Twelve s and d bosons between the U(5), O(6) and SU(3) limits: the lowest L = 8 level

In the interacting boson model of a nucleus, twelve bosons occupy one s and five d states. With n_d the number of d bosons, d̃_m = (−1)^m d_(−m) and T_k = [d† × d̃] coupled to rank k,
H = 60 n_d − Q·Q + 2 T₃·T₃, Q = d†s + s†d̃ − 0.6 (√7/2) T₂,
in units of the quadrupole strength. Bound E, the lowest energy with angular momentum L = 8.

After allowing for any numerical error, bounds are rounded outwards (lower ones down, upper ones up), and gaps come from the printed numbers. In the pair matrices, diagonal elements are rounded down, and the others away from zero.

Q = 0.4 Q′ + 0.6 Q″ mixes generators of O(6) and SU(3), so Q·Q = 0.4 Q′·Q′ + 0.6 Q″·Q″ − 0.42 T₂·T₂. In the labels σ of O(6) and τ of O(5), Q′·Q′ = σ(σ + 4) − τ(τ + 3), while Q″·Q″ = C/2 − 3L(L + 1)/8 with the SU(3) Casimir C = λ² + μ² + λμ + 3λ + 3μ, and T₂·T₂ = [4n_d(n_d + 5) − 4τ(τ + 3) + L(L + 1)]/14. Also T₃·T₃ = τ(τ + 3)/2 − L(L + 1)/10. So at L = 8, H = f − 0.4 σ(σ + 4) − 0.3 C, with f = 60.6 n_d + 0.12 n_d² + 1.28 τ(τ + 3) + 3.96, and E is at least the sum of the parts' minima. This L allows τ = 4, 5, 6, 7, 8, … with n_d = τ, τ + 2, …, and f is least at n_d = 4, τ = 4. With σ ≤ 12 and C ≤ 24·27 (at λ = 24, μ = 0), E ≥ 284.12 − 76.8 − 194.4 ≥ 12.92. The first two parts both conserve τ, and together are tridiagonal in n_d, since σ(σ + 4) = 12·16 − P†P with P = d̃·d̃ − s². At τ = 4 the diagonal is (229.72, 353.32, 484.28, 622.6, 768.28) and the off-diagonal −0.4·(√1456, √1800, √1224, √304), with no eigenvalue below 227.84. Next, τ = 5 has none below 299.58, τ = 6 none below 374.96 and τ = 7 none below 453.94, nor do the remaining τ. So E ≥ 227.84 − 194.4 ≥ 33.44.

H is also a sum over 66 pairs, once one-body terms are shared among 11 partners. On the pair states (s², d²) of spin 0, (sd, d²) of spin 2 and d² of spin 4, the pair Hamiltonian, rounded so that its lowest eigenvalues can only fall, is [−0.9091, −4.4722; −4.4722, 4.2618], [3.1063, 2.245; 2.245, 14.5918] and 11.1618, with lowest eigenvalues ≥ −3.4895, 2.683 and 11.1618. So E ≥ 66·(−3.4895) ≥ −230.31. Fixing ⟨L·L⟩ = 72 gives −17.97. That optimum is no state, since its unrounded moments give ⟨|d†s − s†d̃|²⟩ ≈ −47 and ⟨T₃·T₃⟩ ≈ −0.92.

Squares of one-body operators can't be negative, so they can be subtracted from H first, as can any multiple of L·L − 72, which vanishes in this sector. The best choice, rounded, is O₁†·O₁ + 1.3 (L·L − 72), with O₁ = −0.4 d†s + 1.7 s†d̃. The pair matrices become [0.3636, −1.4311; −1.4311, 19.3363], [0.43, 2.245; 2.245, 21.8663] and 0.2363, with lowest eigenvalues ≥ 0.2562, 0.1974 and 0.2363. So E ≥ 66·0.1974 ≥ 13.02. Unrounded, the bound is 17.12. Reoptimized, it falls to −17.30 without the squares of rank 2, while any other one kind can be left out to these digits.

The lowest L = 8 states of the three symmetry limits, and diagonalization (186 states), give upper bounds. The relaxations' moments are uncertified.
source | bound on E | ⟨n_d⟩ | ⟨n_d²⟩ | ⟨Q·Q⟩ | ⟨T₃·T₃⟩
U(5) vibrator | ≤ 140.93 | 4.00 | 16.00 | 112.68 | 6.80
O(6) γ-soft rotor | ≤ 207.86 | 6.15 | 40.23 | 174.98 | 6.80
SU(3) rotor | ≤ 294.14 | 8.17 | 69.18 | 222.89 | 13.29
diagonalization | ≤ 119.41 | 4.37 | 19.71 | 157.94 | 7.50
with squares (30 ms) | ≥ 17.12 | 1.70 | 18.17 | 91.72 | 3.49
pairs and L·L (30 ms) | ≥ −17.97 | 2.34 | 28.12 | 156.74 | −0.92
So 33.44 ≤ E ≤ 119.41, with the lower bound from the tridiagonal matrices. Relative to the quadrupole energy 157.94, the gaps are 67% for the separate Casimirs, 54% for the tridiagonal bound, 87% for pairs with ⟨L·L⟩ fixed and 65% with squares. Those last two fix only the mean of L·L, and mixing 3/25 of the true L = 24 level into the L = 0 one meets that at the energy (3/25)·736.68 + (22/25)·(−75.59) ≈ 21.88, which no positivity condition could exclude.

Two lower bounds and the upper bound, for even L up to 8:
L | tridiagonal | with squares | E ≤
0 | −220.34 | −76.11 | −75.59
2 | −163.22 | −68.42 | −34.65
4 | −101.84 | −50.35 | 11.42
6 | −36.28 | −21.83 | 62.82
8 | 33.44 | 17.12 | 119.41
E(2) − E(0) lies between 7.17 and 41.46, and the ratio [E(4) − E(0)]/[E(2) − E(0)] between 0.61 and 12.14.